The magnetization curve of a spin-½ Heisenberg strip with two sites and one square per cell

Each cell n ∈ ℤ has spins aₙ and bₙ of length ½ (ħ = 1), and

H = H₀ − h Sᶻ_total, with H₀ = Σₙ [aₙ·bₙ + bₙ·aₙ₊₂ + 0.5 aₙ·aₙ₊₁].

Bound M, the ground state's Sᶻ per cell, for h ≥ 0.

Bounds on energies, M and h are rounded outwards (lower ones down, upper ones up). Widths come from the printed bounds.

Let e(h) be the ground-state energy per cell. At h = 1.75, the translates of

K = 0.7 a₁·b₁ + 0.3 a₂·b₂ + b₁·a₃ + 0.2 a₁·a₂ + 0.3 a₂·a₃ − 0.5 aᶻ₁ − 0.45 aᶻ₂ − 0.8 aᶻ₃ − 1.5 bᶻ₁ − 0.25 bᶻ₂

add up to H. The lowest sectors of K begin at −1.183 for total Sᶻ = −½ (10 states), −1.466 for ½ (10), −1.477 for 3/2 (5) and −1.125 for 5/2 (1). So e(1.75) ≥ −1.477.

Below, L ≤ e comes in the same way from clusters of up to nine spins, with the best added operator that cancels between translates. These are separate certificates, which are not printed, and L(1.75) = −1.394 improves on the bound from K. A matrix-product state with ⟨H₀⟩ ≤ ε and magnetization m (both rounded safely) gives e ≤ U = ε − hm, rounded up. Reversing all spins shows that M ≥ 0 for h > 0. A ground state at h is a trial state at h′, so (h′ − h)M ≤ U(h) − L(h′), and the best h′ on each side gives the last column. A cluster certificate proves M = 1 for h > 2.619.

h | ε | m | U | L | proved M
0 | −0.9565 | 0 | −0.9565 | −0.989 | within ±0.13
0.25 | −0.9469 | 0.0605 | −0.962 | −0.992 | 0 to 0.21
0.5 | −0.9216 | 0.1284 | −0.9858 | −1.019 | 0 to 0.27
0.75 | −0.8805 | 0.194 | −1.026 | −1.064 | 0.06 to 0.32
1 | −0.8194 | 0.2637 | −1.0831 | −1.116 | 0.12 to 0.40
1.25 | −0.7327 | 0.3406 | −1.1584 | −1.185 | 0.18 to 0.48
1.5 | −0.614 | 0.4268 | −1.2542 | −1.281 | 0.27 to 0.56
1.75 | −0.4566 | 0.5235 | −1.3727 | −1.394 | 0.37 to 0.67
2 | −0.2594 | 0.6286 | −1.5166 | −1.538 | 0.49 to 0.75
2.25 | −0.0307 | 0.7362 | −1.6871 | −1.704 | 0.59 to 0.86
2.5 | 0.2616 | 0.859 | −1.8859 | −1.90001 | 0.72 to 0.96
2.75 | 0.625 | 1 | −2.125 | −2.125 | 1

The trial magnetization rises at every step of this grid until it saturates.

At h = 1.25, the rows 0.75 and 1.75 give (−1.064 + 1.1584)/0.5 ≤ M ≤ (−1.1584 + 1.394)/0.5. That interval depends on the cluster (a run of sites in the order a₁, b₁, a₂, …) as follows. The row a₁…a₃ beats the −1.477 of K on the same cluster, because K has only simple weights and no other added operator.

best of up to three clusters of each length, by the sum of both L | L(0.75) | L(1.75) | M(1.25) | width, as a part of saturation | time
b₁…a₃ | −1.527 | −1.56 | 0 to 0.81 | 81% | 0.05 s
a₁…a₃ | −1.199 | −1.466 | 0 to 0.62 | 62% | 0.09 s
a₁…b₃ | −1.11 | −1.427 | 0.09 to 0.54 | 45% | 0.2 s
b₁…b₄ | −1.079 | −1.415 | 0.15 to 0.52 | 37% | 0.3 s
b₁…a₅ | −1.071 | −1.415 | 0.17 to 0.52 | 35% | 0.5 s
first table (up to 9 spins) | −1.064 | −1.394 | 0.18 to 0.48 | 30% | 6 s

The rounded table can't prove an exactly flat plateau, but it limits how wide one can be. A state of magnetization M has ⟨H₀⟩ ≥ L + hM for every row of the first table. To be a ground state it must lie at or below every trial energy, which is possible only between the fields listed here for chosen values of M.

M | ⟨H₀⟩ ≥ | lowest h | highest h
0 | −0.989 | 0 | (−0.9216 + 0.989)/0.1284 ≤ 0.53
1/2 | −0.519 | (−0.519 + 0.7327)/(0.5 − 0.3406) ≥ 1.34 | (−0.2594 + 0.519)/(0.6286 − 0.5) ≤ 2.02